A one-dimensional mixture of three Bose gases and two Fermi gases with contact repulsion

Spinless particles fill an infinite line, with ħ = 1, total density 1 and pair potentials λc δ(x − x′). We bound the ground-state energy per particle, E, at λ = 0.05, 0.1, 1 and 2.

Species | Density | Mass | c with A | c with B | c with C | c with D | c with E
A (boson) | 0.1 | 1 | 4 | 4 | 0 | 3 | 3
B (boson) | 0.3 | 1 | 4 | 6 | 1 | 2 | 3
C (boson) | 0.1 | 2 | 0 | 1 | 3 | 3 | 1
D (fermion) | 0.2 | 1 | 3 | 2 | 3 | – | 2
E (fermion) | 0.3 | 2 | 3 | 3 | 1 | 2 | –

Bounds on E and e(γ) are rounded outwards (lower ones down, upper ones up). Gaps come from the printed numbers.

A Lieb–Liniger gas of density n, inverse mass μ and coupling g has the energy density μn³e(γ)/2, with γ = g/(μn). Here e rises from γ at weak coupling to π²/3, and is enclosed from its integral equation, at the unrounded γ. The lowest state of any symmetry is bosonic, so this is a lower bound for any set of species that share μ and g. Split H into such pieces, where the μ's of those that hold a species add to at most its 1/mass, and the g's of those that hold a pair to at most its λc. The pieces' energies add to a lower bound. Like fermions never meet, so their coupling counts as ∞.

λ | Piece | n | μ | g | γ | e(γ) ≥ | Energy
0.05 | ABDE | 0.9 | 0.1 | 0.1 | 1.11 | 0.6923 | 0.02523
0.05 | ABE | 0.7 | 0.046 | 0.05 | 1.55 | 0.8836 | 0.00697
0.05 | AB | 0.4 | 0.32 | 0.05 | 0.391 | 0.2968 | 0.00304
0.05 | BC | 0.4 | 0.32 | 0.05 | 0.391 | 0.2968 | 0.00304
0.05 | CD | 0.3 | 0.031 | 0.05 | 5.38 | 1.828 | 0.00077
0.05 | CE | 0.4 | 0.016 | 0.05 | 7.81 | 2.128 | 0.00109
0.05 | B | 0.3 | 0.214 | 0.05 | 0.779 | 0.5258 | 0.00152
0.05 | D | 0.2 | 0.869 | ∞ | ∞ | 3.289 | 0.01143
0.05 | E | 0.3 | 0.338 | ∞ | ∞ | 3.289 | 0.01501
So E ≥ 0.0681. Unused coupling: AD 0.05, CD 0.1.
0.1 | ABDE | 0.9 | 0.2 | 0.2 | 1.11 | 0.6923 | 0.0505
0.1 | ABE | 0.7 | 0.087 | 0.1 | 1.64 | 0.9188 | 0.0137
0.1 | AB | 0.4 | 0.26 | 0.1 | 0.962 | 0.6201 | 0.0052
0.1 | BC | 0.4 | 0.26 | 0.1 | 0.962 | 0.6201 | 0.0052
0.1 | CD | 0.3 | 0.063 | 0.1 | 5.29 | 1.815 | 0.0015
0.1 | CE | 0.4 | 0.031 | 0.1 | 8.06 | 2.152 | 0.0021
0.1 | B | 0.3 | 0.193 | 0.1 | 1.73 | 0.9514 | 0.0025
0.1 | D | 0.2 | 0.737 | ∞ | ∞ | 3.289 | 0.0097
0.1 | E | 0.3 | 0.182 | ∞ | ∞ | 3.289 | 0.0081
So E ≥ 0.098. Unused coupling: AD 0.1, CD 0.2.
1 | ABDE | 0.9 | 0.42 | 2 | 5.29 | 1.815 | 0.2779
1 | BCE | 0.7 | 0.08 | 1 | 17.9 | 2.667 | 0.0366
1 | AB | 0.4 | 0.5 | 1.85 | 9.25 | 2.254 | 0.0361
1 | AD | 0.3 | 0.08 | 0.146 | 6.08 | 1.929 | 0.0021
1 | CD | 0.3 | 0.42 | 2 | 15.9 | 2.604 | 0.0148
1 | D | 0.2 | 0.08 | ∞ | ∞ | 3.289 | 0.0011
So E ≥ 0.368. Unused coupling: AA 0.004, AB 0.15, AD 0.854, AE 1, BB 1.15, CD 1.
2 | ABDE | 0.9 | 0.5 | 4 | 8.89 | 2.225 | 0.4055
2 | AB | 0.4 | 0.35 | 3.3 | 23.6 | 2.798 | 0.0313
2 | AD | 0.3 | 0.148 | 0.7 | 15.8 | 2.600 | 0.0052
2 | BC | 0.4 | 0.148 | 2 | 33.8 | 2.933 | 0.0139
2 | CD | 0.3 | 0.352 | 4 | 37.9 | 2.969 | 0.0141
2 | B | 0.3 | 0.002 | 2.7 | 4500 | 3.286 | 0.0001
So E ≥ 0.470. Unused coupling: AB 0.7, AD 1.3, AE 2, BE 2, CD 2, CE 2.

From above, a group of species shares one Lieb–Liniger wavefunction, with μ averaged over its particles and g over its pairs. Groups that overlap are independent, and add the mean field λc n n′ for each two of their species. Separate domains divide the line; n is then the density inside one, and its energy is weighted by its share.

λ | Group | Domain (share) | n | μ | g | γ | e(γ) ≤ | Energy
0.05 | AB | 1 (1) | 0.4 | 1 | 0.25625 | 0.641 | 0.4493 | 0.01438
0.05 | C | 1 (1) | 0.1 | 0.5 | 0.15 | 3.00 | 1.353 | 0.00034
0.05 | D | 1 (1) | 0.2 | 1 | ∞ | ∞ | 3.290 | 0.01316
0.05 | E | 1 (1) | 0.3 | 0.5 | ∞ | ∞ | 3.290 | 0.02221
Mean field adds 0.03900, so E ≤ 0.0891.
0.1 | AB | 1 (1) | 0.4 | 1 | 0.5125 | 1.28 | 0.7697 | 0.0246
0.1 | C | 1 (1) | 0.1 | 0.5 | 0.3 | 6.00 | 1.919 | 0.0005
0.1 | D | 1 (1) | 0.2 | 1 | ∞ | ∞ | 3.290 | 0.0132
0.1 | E | 1 (1) | 0.3 | 0.5 | ∞ | ∞ | 3.290 | 0.0222
Mean field adds 0.0780, so E ≤ 0.139.
1 | A | 1 (0.13) | 10/13 | 1 | 4 | 5.20 | 1.802 | 0.0533
1 | C | 1 (0.13) | 10/13 | 0.5 | 3 | 7.80 | 2.127 | 0.0315
1 | B | 2 (0.52) | 15/26 | 1 | 6 | 10.4 | 2.339 | 0.1168
1 | D | 2 (0.52) | 5/13 | 1 | ∞ | ∞ | 3.290 | 0.0487
1 | E | 3 (0.35) | 6/7 | 0.5 | ∞ | ∞ | 3.290 | 0.1813
Mean field adds 0.2308, so E ≤ 0.663.
2 | A | 1 (0.12) | 5/6 | 1 | 8 | 9.60 | 2.282 | 0.0792
2 | C | 1 (0.12) | 5/6 | 0.5 | 6 | 14.4 | 2.549 | 0.0443
2 | B | 2 (0.33) | 10/11 | 1 | 12 | 13.2 | 2.496 | 0.3094
2 | D | 3 (0.25) | 0.8 | 1 | ∞ | ∞ | 3.290 | 0.2106
2 | E | 4 (0.3) | 1 | 0.5 | ∞ | ∞ | 3.290 | 0.2468
So E ≤ 0.891.

Method | λ = 0.05 | λ = 0.1 | λ = 1 | λ = 2
E ≥, pieces of one species (0.04 s per λ) | 0.0448 | 0.050 | 0.074 | 0.078
E ≥, pieces of up to two species (0.1 s) | 0.0571 | 0.078 | 0.218 | 0.251
E ≥, pieces of up to three species (0.3 s) | 0.0657 | 0.094 | 0.319 | 0.389
E ≥, pieces of up to four species (0.3 s) | 0.0681 | 0.098 | 0.368 | 0.470
E ≥, pieces of up to five species (0.3 s) | 0.0681 | 0.098 | 0.368 | 0.470
E ≤, all independent | 0.0899 | 0.141 | 0.975 | 1.879
E ≤, one group | 1.3160 | 1.316 | 1.316 | 1.316
E ≤, all apart | 0.3477 | 0.439 | 0.937 | 1.074
E ≤, best grouping | 0.0891 | 0.139 | 0.663 | 0.891
best gap/upper bound | 24% | 29% | 44% | 47%